Nucleation of superconductivity at a surface in a reversing magnetic field

The linearized Ginzburg–Landau operator H = −∂²/∂x² + (−i∂/∂y − A(x))² acts in the continuum half-plane, with ∂ψ/∂x = ½ψ at x = 0. The field B = A′ is −0.5 for 0 < x < 1.5 and 1 for x > 1.5, and A(0) = 0. Enclose E, the bottom of the spectrum.

Bounds are rounded outwards (lower ones down, upper ones up), and the least values of G and the parabolas' minima are rounded down. Gaps come from the printed numbers.

Here A = −½x and x − 2.25 in turn. For ψ = e^(iky)f(x), the potential for f is (A − k)², with lowest level E(k).

From above, take f = 21 + 8x − 4x² on 0 < x < 3.5, and 0 elsewhere.
x | ∫f² | ∫f′² | ∫Af² | ∫A²f²
0 to 1.5 | 4329/5 | 24 | −27027/80 | 95337/560
1.5 to 3.5 | 7936/15 | 992/3 | −256/3 | 2224/21
The best k is ⟨A⟩ ≈ −0.30338, with energy 0.2543 + 0.1980 − 0.0920 + 0.1581 (the last from the boundary), so E ≤ 0.519.

At k = −0.3, for any continuous F, expanding ∫(f′ + Ff)² ≥ 0 bounds E(k) by the least of G = F′ − F² + (A + 0.3)².
x | F | G | least
0 to 0.25 | −0.5 + 0.56x | 0.4 + 0.26x − 0.0636x² | 0.400
0.25 to 0.5 | −0.49 + 0.52x | 0.3699 + 0.2096x − 0.0204x² | 0.421
0.5 to 0.75 | −0.47 + 0.48x | 0.3491 + 0.1512x + 0.0196x² | 0.429
0.75 to 1 | −0.41 + 0.4x | 0.3219 + 0.028x + 0.09x² | 0.393
1 to 1.25 | −0.37 + 0.36x | 0.3131 − 0.0336x + 0.1204x² | 0.399
1.25 to 1.5 | −0.32 + 0.32x | 0.3076 − 0.0952x + 0.1476x² | 0.419
1.5 to 1.75 | −0.5 + 0.44x | 3.9925 − 3.46x + 0.8064x² | 0.407
1.75 to 2 | −0.71 + 0.56x | 3.8584 − 3.1048x + 0.6864x² | 0.394
2 to 2.25 | −0.87 + 0.64x | 3.6856 − 2.7864x + 0.5904x² | 0.405
2.25 to 2.5 | −0.87 + 0.64x | 3.6856 − 2.7864x + 0.5904x² | 0.397
2.5 to 2.75 | −0.87 + 0.64x | 3.6856 − 2.7864x + 0.5904x² | 0.409
2.75 to 3 | −0.65 + 0.56x | 3.94 − 3.172x + 0.6864x² | 0.407
above 3 | −1.97 + x | 0.9216 + 0.04x | 1.041
The boundary term has the right sign, as F(0) = −0.5 ≥ −0.5, so E(−0.3) ≥ 0.393, against an uncertified estimate of 0.460.

Outside −3.25 ≤ k ≤ 2.5, |A − k| ≥ 2.5 for 0 ≤ x ≤ 1.5. Any zero of A − k then has 2.5 magnetic lengths of uniform field on each side. Cut out with Neumann ends, that oscillator starts above 0.98|B|, and the potential is higher everywhere else, so E(k) ≥ 0.98. In between, E(k) − k² is a minimum of functions linear in k, so it's concave and lies above its chords. Fine step potentials bound E(k) at each node:
k | E(k) ≥ | parabola below E back to the last node (rounded) | its minimum
−3.25 | 8.581 | – | –
−0.6 | 0.538 | k² + 0.8149k + 0.6669 | 0.538 at −0.6
−0.3 | 0.459 | k² + 0.6367k + 0.5600 | 0.458 at −0.32
0 | 0.528 | k² + 0.5300k + 0.5280 | 0.457 at −0.27
0.4 | 0.769 | k² + 0.2025k + 0.5280 | 0.528 at 0
1.2 | 0.992 | k² − 1.3213k + 1.1375 | 0.701 at 0.66
2.5 | 0.999 | k² − 3.6946k + 3.9855 | 0.572 at 1.85
The weakest stretch, −0.3 to 0, gives E ≥ 0.457.

Finite elements at k = −0.297 give E ≤ 0.459664. Adding nodes where the bound is weakest, with each E(k) bounded to five places:
nodes | weakest k | lower | gap/max abs(B) | seconds
2 | 0.28 | −4.0 | 4.5 | 0.4
4 | 0.41 | 0.362 | 0.098 | 0.7
7 | −0.26 | 0.4583 | 0.0014 | 1
10 | −0.30 | 0.459631 | 3.3e-5 | 2
With 10 nodes, the parabolas stay above the unrounded upper bound outside [−0.36, −0.29], so any minimizing k lies there.

At k = −0.297, ⟨x⟩ ≈ 1.29, ⟨(A − k)²⟩ ≈ 0.125 and E″ ≈ 1.7, and the regions hold 0.6248 and 0.3752 of the state (uncertified). The band dips at least 0.540 below the bulk Landau level 1.